A one-dimensional cluster A₂B₂ with contact forces

The real line holds two bosons A of mass 1 and two bosons B of mass 1. H = Σpᵢ²/2mᵢ + Σgᵢⱼδ(xᵢ − xⱼ) over six pairs (ħ = 1), where g(AA) = −3, g(AB) = −3 and g(BB) = 2. Is A₂B₂ stable, and where is the bottom E of its spectrum?

Decimal bounds, including those on the margin of stability, are rounded outwards (lower ones down, upper ones up). Percentages come from the printed bounds.

A pair of reduced mass μ has the cusp exp(−κ|x|), with κ = −μg: κ(AA) = 3 × 1/2 = 3/2, κ(AB) = 3 × 1/2 = 3/2 and κ(BB) = −2 × 1/2 = −1. So A₂ is bound at −½ × 3/2 × 3 = −9/4 and AB is bound at −½ × 3/2 × 3 = −9/4.

Hall–Post: the internal kinetic energy is the sum of the pairs' relative ones with weights (mᵢ + mⱼ)/4, and each weight divides that pair's energy. Dropping the BB repulsion leaves E ≥ −(9/4)/(1/2) − 4 × (9/4)/(1/2) = −45/2 = −22.5000.

Barta: E is at least the least Hψ/ψ of any positive ψ. The product ψ of the six cusps cancels every δ, and decays in each gap at the rate a = Σκ of the pairs spanning it. With vᵢ = −∂ᵢ ln ψ/mᵢ, the four orderings up to reflection have
ordering | a | v | Hψ/ψ = −Σ½mv² | probability
AABB | 9/2, 6, 2 | −9/2, −3/2, 4, 2 | −81/8 − 9/8 − 8 − 2 = −85/4 | 42/211
ABAB | 9/2, 7/2, 2 | −9/2, 1, 3/2, 2 | −81/8 − 1/2 − 9/8 − 2 = −55/4 | 72/211
ABBA | 9/2, 7/2, 9/2 | −9/2, 1, −1, 9/2 | −81/8 − 1/2 − 1/2 − 81/8 = −85/4 | 16/211
BAAB | 2, 7/2, 2 | −2, −3/2, 3/2, 2 | −2 − 9/8 − 9/8 − 2 = −25/4 | 81/211
The least value, in AABB and ABBA, proves E ≥ −85/4 = −21.2500. The probabilities go as 1/Πa, halved for ABBA and BAAB with no separate mirror image, and averaging gives E ≤ −10915/844 ≤ −12.9324.

The v need not be a gradient. Squaring ∂ᵢ + mᵢvᵢ proves E ≥ −max Σ½mv² whenever the separation speeds of two neighbours, before and after their exchange, add up to at least −2g: 6 for AA, 6 for AB and −4 for BB. The optimum rounds to this, with v reversed and negated in mirror images.
ordering | v | Σ½mv²
AABB | −3.86, −0.86, 3.36, 1.36 | 14.3892
ABAB | −4.23, −0.22, 1.56, 2.9 | 14.39245
ABBA | −3.66, 1, −1, 3.66 | 14.3956
BAAB | −3.49, −1.5, 1.5, 3.49 | 14.4301
In ABAB, for instance, AB has 4.01 + 1.99 = 6 with BAAB, BA has 1.78 + 4.22 = 6 with AABB and AB has 1.34 + 4.66 = 6 with ABBA. Hence E ≥ −14.4301.

For an upper bound, let the rate in a gap depend freely on the two groups that it separates: a = 4.2 for A–AB₂, 2.7 for B–A₂B, 5.6 for A₂–B₂ and 4.1 for AB–AB.
ordering | probability | v | Σ½mv² | contacts Σga
AABB | 0.2586 | −4.2, −1.4, 2.9, 2.7 | 17.65 | −12.6 − 16.8 + 5.4 = −24
ABAB | 0.3532 | −4.2, 0.1, 1.4, 2.7 | 13.45 | −12.6 − 12.3 − 8.1 = −33
ABBA | 0.1135 | −4.2, 0.1, −0.1, 4.2 | 17.65 | −12.6 + 8.2 − 12.6 = −17
BAAB | 0.2747 | −2.7, −1.4, 1.4, 2.7 | 9.250 | −8.1 − 12.3 − 8.1 = −28.5
The unrounded entries give E ≤ −13.7610, and sums of 3, 8 and 24 such functions, with identical particles told apart and then symmetrized, give −13.8996, −13.9742 and −13.9848 (1.2 s).

Against E ≤ −13.9848, relative gaps are 61% for Hall–Post, 52% for Barta and 3.0% for the unrounded v, whose bound is −14.3996 (10 ms). Dropping the BB repulsion lowers that to −16.628. Uncertified, the optimum's multipliers (and the trial state) give probability 0.339 (0.359) to ABAB, 0.320 (0.280) to AABB and 0.206 (0.248) to BAAB, the trial state's three likeliest orderings, while ⟨δ⟩ is 2.26 (2.23) for AA, 1.97 (1.94) for AB and 0.79 (1.03) for BB.

The same bound on the fragments gives thresholds of −9 for B + A₂B, −9/2 for AB + AB, at least −4.0001 for A + AB₂ and −9/4 for A₂ + B₂. So A₂B₂ is stable, by at least 4.9848 and at most 5.3996, against B + A₂B.